Two coupled potential curves

(a) A particle on the line with two internal states has H = −d²/dx² + [[V₁, C], [C, V₂]] (ħ²/2m = 1), with V₁ = x² + 2x, V₂ = 4x² − 4x and C = 1. Enclose its lowest energy E₀.
(b) As in (a), with C = 2.

Bounds are rounded outwards (lower ones down, upper ones up). Gaps and percentages come from the rounded numbers as printed.

(a) Each channel obeys −d²/dx² ≥ W′ − W² with a W of its own. So with Uᵢ = Vᵢ + Wᵢ′ − Wᵢ², H ≥ E if U₁ > E and (U₁ − E)(U₂ − E) ≥ C² everywhere.

The uncoupled oscillators' W₁ = x + 1 and W₂ = 2x − 1 give the constants 0 and 1, so E₀ ≥ 1/2 − √((1/2)² + 1) = 1/2 − √5/2 > −0.619.

Take W₁ = 7x/8 + 3/4 and W₂ = 7x/4 − 9/16, and E = −3/8. Then
  U₁ − E = 15x²/64 + 11x/16 + 11/16 = (11/64)(x + 2)² + x²/16
  U₂ − E = 15x²/16 − 65x/32 + 463/256
  (U₁ − E)(U₂ − E) − C² = 225x⁴/1024 + 345x³/2048 − 5375x²/16384 − 627x/4096 + 997/4096 = (225/1024)(x² + 23x/60 − 5/6)² + (3/512)(x − 13/12)² + 2063/24576
so E₀ ≥ −3/8 = −0.375.

Upper bound. Put exp(−a(x − bᵢ)²/2) in channel i, with overlap exp(−a(b₁ − b₂)²/4). For a = 1, b₁ = −3/4 and b₂ = 1/4, the channels' energies are 1/2 + 1/2 − 15/16 = 1/16 and 1/2 + 2 − 3/4 = 7/4, and their coupling is e^(−1/4). So E₀ ≤ 29/32 − √((27/32)² + e^(−1/2)) < −0.241.

So −0.375 ≤ E₀ ≤ −0.241, a gap of 12% of the height above the lower adiabatic curve's minimum (1.11). Numerically (uncertified) E₀ ≈ −0.2829. On the same scale the lower bounds −0.619 and −0.375 miss it by 30% and 8.3%, and the upper by 3.8%.

(b) The uncoupled oscillators' W₁ = x + 1 and W₂ = 2x − 1 give the constants 0 and 1, so E₀ ≥ 1/2 − √((1/2)² + 4) = 1/2 − √17/2 > −1.562.

Take W₁ = 3x/4 + 5/12 and W₂ = 7x/4 − 1/2, and E = −13/12. Then
  U₁ − E = 7x²/16 + 11x/8 + 239/144 = (7/16)(x + 11/7)² + 73/126
  U₂ − E = 15x²/16 − 9x/4 + 31/12
  (U₁ − E)(U₂ − E) − C² = 105x⁴/256 + 39x³/128 − 313x²/768 − 35x/192 + 497/1728 = (x − 2/3)²[(105/256)(x + 109/105)² + 149/2520] + (2/45)(x + 29/24)²
so E₀ ≥ −13/12 > −1.084.

For a = 1, b₁ = −1/2 and b₂ = 1/4, the channels' energies are 1/2 + 1/2 − 3/4 = 1/4 and 1/2 + 2 − 3/4 = 7/4, and their coupling is 2e^(−9/64). So E₀ ≤ 1 − √((3/4)² + 4e^(−9/32)) < −0.892.

So −1.084 ≤ E₀ ≤ −0.892, a gap of 15% of the height above the lower adiabatic curve's minimum (1.24). Numerically (uncertified) E₀ ≈ −0.9786. On the same scale the lower bounds −1.562 and −1.084 miss it by 47% and 8.5%, and the upper by 7.0%.